Handy–Bessis bounds for the well 2 exp(4x) − exp(3x) − 3 exp(2x) + 20 exp(x) + exp(−x)

A particle on the whole line has H = ½p² + V, with V = 2 exp(4x) − exp(3x) − 3 exp(2x) + 20 exp(x) + exp(−x) and ħ = m = 1. Bound the lowest level, E₀.

Bounds, including derived ones, are rounded outwards (lower ones down, upper ones up). Widths and widening factors come from the printed numbers.

In z = eˣ the potential is 2z⁴ − z³ − 3z² + 20z + z⁻¹, and a prime is d/dx = z d/dz. The lowest state has no node, so μₜ = ∫zᵗψ dx are the moments of a positive measure. For a test function h, (H − E)h = R with
  R = −0.5h″ + (2z⁴ − z³ − 3z² + 20z + z⁻¹ − E)h.
At E = E₀, ∫Rψ dx = 0. Taking h = zᵗ for any integer t gives
  2μₜ₊₄ − μₜ₊₃ − 3μₜ₊₂ + 20μₜ₊₁ − [0.5t² + E]μₜ + μₜ₋₁ = 0
With μ₀ = 1, in terms of E, μ₁, μ₋₁, μ₂ and μ₋₂,
  μ₄ = −5 + 0.5E − 9.25μ₁ − 0.375μ₋₁ + 0.25Eμ₋₁ + 1.75μ₂ − 0.25μ₋₂
  μ₃ = −10 + 1.5μ₁ + 0.25μ₋₁ + 0.5Eμ₋₁ + 0.5μ₂ − 0.5μ₋₂
  μ₅ = (−288 + 4E − 34μ₁ + 8Eμ₁ + 3μ₋₁ + 14Eμ₋₁ − 134μ₂ − 14μ₋₂)/16
  μ₋₃ = 3 + μ₁ − 20μ₋₁ − 2μ₂ + 2μ₋₂ + Eμ₋₂

Their Hankel matrix must be positive, also when weighted by z. Where that fails, some h has R > 0, which the integral above forbids at E₀. At E = 9.4,
  h = 2000000z² − 3000000z + 1160000 + 270000z⁻¹ − 60000z⁻² + 4000z⁻³ − 100z⁻⁴ + z⁻⁵
  h″ = 8000000z² − 3000000z + 270000z⁻¹ − 240000z⁻² + 36000z⁻³ − 1600z⁻⁴ + 25z⁻⁵
  R = 4000000z⁶ − 8000000z⁵ − 680000z⁴ + 48380000z³ − 86670000z² + 54158000z − 8328200 − 2724898z⁻¹ + 1034299z⁻² − 117603z⁻³ + 5760z⁻⁴ − 121.9z⁻⁵ + z⁻⁶
R is positive for z > 0, with minimum 17000 at z ≈ 0.250. As h > 0 too, the local energy E + R/h exceeds E, and E₀ > 9.4 (Barta).
The table has the best bounds found as more moments are used, each with an exactly checked h. Diagonalization guides the search for E. The interval's width is relative to the first excitation energy, E₁ − E₀ ≈ 2.99.

moments | matrix size | E₀ | width | seconds
z⁻³ to z³ | 4 | ≥ 8.2 | — | 0.02
z⁻⁴ to z⁴ | 5 | ≥ 9.0 | — | 0.03
z⁻⁵ to z⁵ | 6 | [9.0, 22.4] | 4.5 | 0.08
z⁻⁶ to z⁶ | 7 | [9.6, 22.4] | 4.3 | 0.07
z⁻⁷ to z⁷ | 8 | [9.6, 11.2] | 0.54 | 0.08
z⁻⁸ to z⁸ | 9 | [10.01, 11.2] | 0.40 | 0.1
z⁻¹⁰ to z¹⁰ | 11 | [10.17, 10.43] | 0.087 | 0.1
z⁻¹² to z¹² | 13 | [10.224, 10.290] | 0.022 | 0.2
z⁻¹⁴ to z¹⁴ | 15 | [10.239, 10.259] | 0.0067 | 0.3
z⁻¹⁶ to z¹⁶ | 17 | [10.2438, 10.2512] | 0.0025 | 0.4

With moments from z⁻¹⁰ to z¹⁰: leaving out the matrix weighted by z widens the interval to [9.98, 12.0], by a factor of 7.8.

Let E* be the lowest level for V = 2 exp(4x) − 0.5 exp(3x) − 3 exp(2x) + 20 exp(x) + exp(−x). With test functions h,
  R = −0.5h″ + (2z⁴ − 0.5z³ − 3z² + 20z + z⁻¹ − E)h
  2μₜ₊₄ − 0.5μₜ₊₃ − 3μₜ₊₂ + 20μₜ₊₁ − [0.5t² + E]μₜ + μₜ₋₁ = 0
  μ₄ = (−40 + 8E − 154μ₁ − 7μ₋₁ + 2Eμ₋₁ + 25μ₂ − 2μ₋₂)/16
  μ₃ = −10 + 1.5μ₁ + 0.25μ₋₁ + 0.5Eμ₋₁ + 0.25μ₂ − 0.5μ₋₂
  μ₅ = (−1032 + 8E + 6μ₁ + 32Eμ₁ + 17μ₋₁ + 50Eμ₋₁ − 591μ₂ − 50μ₋₂)/64
At E = 9.4,
  h = 2000000z² − 3000000z + 1160000 + 270000z⁻¹ − 60000z⁻² + 4000z⁻³ − 100z⁻⁴ + z⁻⁵
  h″ = 8000000z² − 3000000z + 270000z⁻¹ − 240000z⁻² + 36000z⁻³ − 1600z⁻⁴ + 25z⁻⁵
  R = 4000000z⁶ − 7000000z⁵ − 2180000z⁴ + 48960000z³ − 86535000z² + 54128000z − 8326200 − 2724948z⁻¹ + 1034299.5z⁻² − 117603z⁻³ + 5760z⁻⁴ − 121.9z⁻⁵ + z⁻⁶
R is positive for z > 0, with minimum 24000 at z ≈ 0.249. Also h > 0, so E* > 9.4.
Moments from z⁻¹⁶ to z¹⁶ put E* in [10.2573, 10.2645], and E* − E₀ in [0.0061, 0.0207].